Six spin-½ electrons on Haldane's sphere at 2l = 6 with V₀, V₁ and V₂ repulsion, total spin 0

N = 6 spin-½ electrons share the 7 orbitals of one Landau level on a sphere, a finite shell with l = 3. That is one flux quantum above the value 2l = N − 1 of the ferromagnetic ν = 1 state. With n_m the number of pairs of angular momentum 2l − m (spin triplets for odd m, singlets otherwise), and Haldane's pseudopotentials V_m as coefficients,
H = n₀ + n₁ + n₂.
Bound the lowest energy E with total spin S = 0.

Bounds are rounded outwards (lower ones down, upper ones up), and the certificate's constant down. Gaps come from the printed numbers, and the shares of the excess are rounded to sum to 100%.

The 7 numbers n_m ≥ 0 sum to 15, of which S(S + 1)/2 + 3N(N − 2)/8 = 9 are triplets. Spread evenly over the pair states they give 9.43, the mean energy of all 490 states with S = S_z = 0. The best S = 0 vector in 119 occupation states (30 ms) gives E ≤ 5.60. Gaps to the upper bound are given as shares of the 3.83 gained below that mean.

Minimizing ⟨H⟩ over mean n_m, under conditions that every state obeys, bounds E from below. The rank-k density multipole has the square G_k = 6 + 2 Σ R_k(m) n_m ≥ 0, where the 6j symbol in R_k(m) = 7(−1)^m{3 3 6−m; 3 3 k} makes it a polynomial in x = (6 − m)(7 − m)/24 − 1: R₁ = x, R₂ = (24 x² + x − 8)/15. The spin density gives G′_k = 18 + 2 (Σ_triplet − 3 Σ_singlet) R_k n_m ≥ 0.
With G₁ alone, the minimum 4.00 has n₀ = 4, n₃ = 9 and n₄ = 2, where R₁ ≈ 0.750, −0.500, −0.750 and G₁ = 0.
With G₁, …, G₅ alone, the minimum 4.27 has n₀ = 77/18, n₃ = 8, n₄ = 31/18 and n₅ = 1, where R₅ ≈ 0.008, −0.500, 0.417, 0.250 and G₁ = G₅ = 0.
Each row gives the bound, and the multipole that its minimum violates most (relative to its constant term), both from unrounded n_m.
conditions | E ≥ | gap | worst multipole | time
G_k, k ≤ 1 | 4.00 | 42% | G₅ = −1.3 | <1 ms
G_k, k ≤ 2 | 4.00 | 42% | G₅ = −1.3 | <1 ms
G_k, k ≤ 3 | 4.00 | 42% | G₅ = −1.3 | <1 ms
G_k, k ≤ 4 | 4.00 | 42% | G₅ = −1.3 | <1 ms
G_k, k ≤ 5 | 4.27 | 35% | G′₁ = −3.3 | <1 ms
all G_k, G′_k | 4.35 | 33% | all ≥ 0 | 1 ms

A rounded certificate for the full linear program subtracts
0.481 G₁ + 0.281 G₅ + 0.024 G′₁ + 0.405 (triplets − 9)
from H, leaving the constant −1.3590 and pair energies ≥ 0.3793. So E ≥ 15·0.3793 − 1.3590 ≥ 4.33. The best trial state's excess of 1.27 over that sits, by unrounded values, in n₂ (86%), G′₁ (8%) and G₅ (4%), with the other 2% in smaller terms. The unrounded certificate, which isn't printed, proves the stronger 4.35.

For cubic O, O†O + OO† has no three-body part, so it constrains the n_m too. Its positivity for O = a†a†a† (T1: 13 blocks up to 2×2, 20 ms) gives 5.01 (gap 15%). Adding O = a†a†a (T2: 19 blocks up to 7×7, 60 ms) gives 5.45 (gap 3.9%). In all, 5.45 ≤ E ≤ 5.60, with the lower bound from the run with T2, whose own certificate isn't printed.

The mean n_m at each optimum, and the structure factor from all the unrounded n_m (uncertified):
m | x | spread evenly | linear program | + T1, T2 | best trial
0 | 0.75 | 2.79 | 4.00 | 3.20 | 2.98
1 | 0.25 | 4.71 | 0.36 | 0.94 | 0.84
2 | −0.17 | 1.93 | 0 | 1.32 | 1.78
3 | −0.50 | 3.00 | 8.00 | 7.41 | 7.84
4 | −0.75 | 1.07 | 2.00 | 1.48 | 1.24
5 | −0.92 | 1.29 | 0.64 | 0.66 | 0.32
6 | −1.00 | 0.21 | 0 | 0.00 | 0.002
G_k/6 for k = 1, …, 6, linear program: 0, 1.43, 2.50, 0.29, 0, 0.67.
+ T1, T2: 0.00, 1.00, 2.30, 0.56, 0.13, 0.65.
Best trial: 0.00, 0.78, 2.45, 0.64, 0.03, 0.68.

The same conditions, spin by spin:
S | E ≥ | E ≤
0 | 5.45 | 5.60
1 | 5.71 | 6.44
2 | 6.23 | 6.81
3 | 7.07 | 7.86
So the ground state has S = 0. A Zeeman term −B S_z forces S = 3 when B > 1.63, and can't when 0 ≤ B < 0.49.